Young-diagram inequalities for an SU(3) strip with five sites and one heptagon per cell

For each n ∈ ℤ, the sites aₙ, bₙ, cₙ, dₙ and fₙ have three states (colours), P swaps two sites, and

H = Σₙ [P(aₙ, bₙ) + P(aₙ, cₙ) + P(fₙ, aₙ₊₁) + P(bₙ, dₙ) + P(dₙ, bₙ₊₁) + P(cₙ, fₙ)].

Bound the ground-state energy per cell, e, in exact rationals.

Bounds and percentage ranges are rounded outwards (lower ends down, upper ends up), but values after ≈ are rounded to the nearest. The gap and percentages come from the printed bounds.

Averaged over n, let x = ⟨P(aₙ, bₙ)⟩, y = ⟨P(aₙ, cₙ) + P(fₙ, aₙ₊₁)⟩/2, z = ⟨P(bₙ, dₙ) + P(dₙ, bₙ₊₁)⟩/2 and u = ⟨P(cₙ, fₙ)⟩, so that e = x + 2y + 2z + u. A block here is two groups of sites, with one coupling inside each and one between them. The sum P(A) of all swaps in a group equals Σ(column − row) over the boxes of its Young diagram, which has at most three rows and is written by row lengths. The swaps across are P(A; B) = P(A ∪ B) − P(A) − P(B), and α⊗β → γ gives the diagrams of A, B and A ∪ B. A block's lowest level, averaged over its images under the lattice's symmetries, is a linear inequality on the means, and a linear program combines these.

Single bonds give x ≥ −1, y ≥ −1, z ≥ −1 and u ≥ −1, so e ≥ −1 − 2 − 2 − 1 = −6. Such blocks of three gain nothing in x, y, z and u alone.

Blocks of four sites:
- P(d₁, a₂, d₂; b₂) is least for [21]⊗[1] → [211], at −2 − 0 = −2, so x + 2z ≥ −2 (the last optimum had −3).
Then e = (x + 2z) + 2y + u ≥ −2 − 2 − 1 = −5. An optimal point is x = 0, y = −1, z = −1, u = −1. Such blocks of five or six gain nothing in x, y, z and u alone.

Bring in the uncoupled p = ⟨P(aₙ, fₙ) + P(cₙ, aₙ₊₁)⟩/2, which must cancel in the end:
- 2P(c₁, a₂; f₁) − P(c₁, a₂) is least for [11]⊗[1] → [111], at 2(−3 + 1) − (−1) = −3, tied with [2]⊗[1] → [21], so 2y + 2u − p ≥ −3.
- P(a₁, a₂; c₁, f₁) is least for [11]⊗[2] → [211], at −2 + 1 − 1 = −2, tied with [2]⊗[11] → [211] and [2]⊗[2] → [22], so y + p ≥ −1.
Then e = (x + 2z) + (1/2)y + (1/2)(2y + 2u − p) + (1/2)(y + p) ≥ −2 − 1/2 − 3/2 − 1/2 = −9/2 = −4.5. An optimal point is x = 0, y = −1, z = −1, u = −1/2, p = 0.

Bring in the uncoupled q = ⟨P(fₙ, cₙ₊₁)⟩, which must cancel in the end:
- P(c₁, c₂; f₁, a₂) is least for [11]⊗[2] → [211], at −2 + 1 − 1 = −2, tied with [2]⊗[11] → [211] and [2]⊗[2] → [22], so y + u + p + q ≥ −2.
- 2P(f₁, c₂; a₂) − P(f₁, c₂) is least for [11]⊗[1] → [111], at 2(−3 + 1) − (−1) = −3, tied with [2]⊗[1] → [21], so 4y − q ≥ −3.
Then e = (x + 2z) + (2/5)(2y + 2u − p) + (1/5)(y + u + p + q) + (1/5)(y + p) + (1/5)(4y − q) ≥ −2 − 6/5 − 2/5 − 1/5 − 3/5 = −22/5 = −4.4. An optimal point is x = −1/5, y = −4/5, z = −9/10, u = −4/5, p = −1/5, q = −1/5.

All two-group blocks of up to six among seven consecutive sites (ordered a₁, b₁, c₁, d₁, f₁, a₂, …), with 19 unknowns, stay at −22/5. The uncoupled p and q were picked with hindsight, by trying subsets of the means in this program's certificate.

From above, take products of antisymmetrized blocks. A swap is −1 inside one, and between blocks its mean is the chance of equal colours. Periods of 1 and 2 cells were searched.
- Single sites, repeated every cell: give colour 1 to a₁, d₁, colour 2 to b₁, c₁ and colour 3 to f₁. Then x = 0, y = 0, z = 0 and u = 0, so e ≤ 0.
- Pairs, repeated every two cells: antisymmetrize a₁c₁ in colours {1, 2}, b₁d₁ in colours {1, 3}, f₁a₂ in colours {1, 3}, b₂d₂ in colours {1, 2} and c₂f₂ in colours {2, 3}. Then x = 1/4, y = (−2×1 + 2×1/4)/4 = −3/8, z = (−2×1 + 2×1/4)/4 = −3/8 and u = (1/4 − 1)/2 = −3/8, so e ≤ −13/8 = −1.625.
- Up to three sites, repeated every two cells: antisymmetrize b₁d₁ in colours {1, 2}, f₁a₂c₂ in a singlet, b₂d₂ in colours {1, 3} and f₂a₃c₃ in a singlet. Then x = 1/3, y = −1, z = (−2×1 + 2×1/4)/4 = −3/8 and u = 1/3, so e ≤ −25/12 ≈ −2.0833.

Numerically, weighted clusters of 9 sites certify e ≥ −3.864 (0.2 s for the best cluster tried), and a matrix-product state of bond dimension 32 certifies e ≤ −3.275 (2 s). The gap between the rational bounds −22/5 and −25/12 is 2.32, about 44% of the best upper bound's depth below the infinite-temperature energy of 2. By the numerical bounds, the rational lower bound's own error is 23 to 49% of that gap.

The matrix-product state has x = −0.355, y = −0.523, z = −0.542, u = −0.789, p = 0.071 and q = 0.323 (uncertified).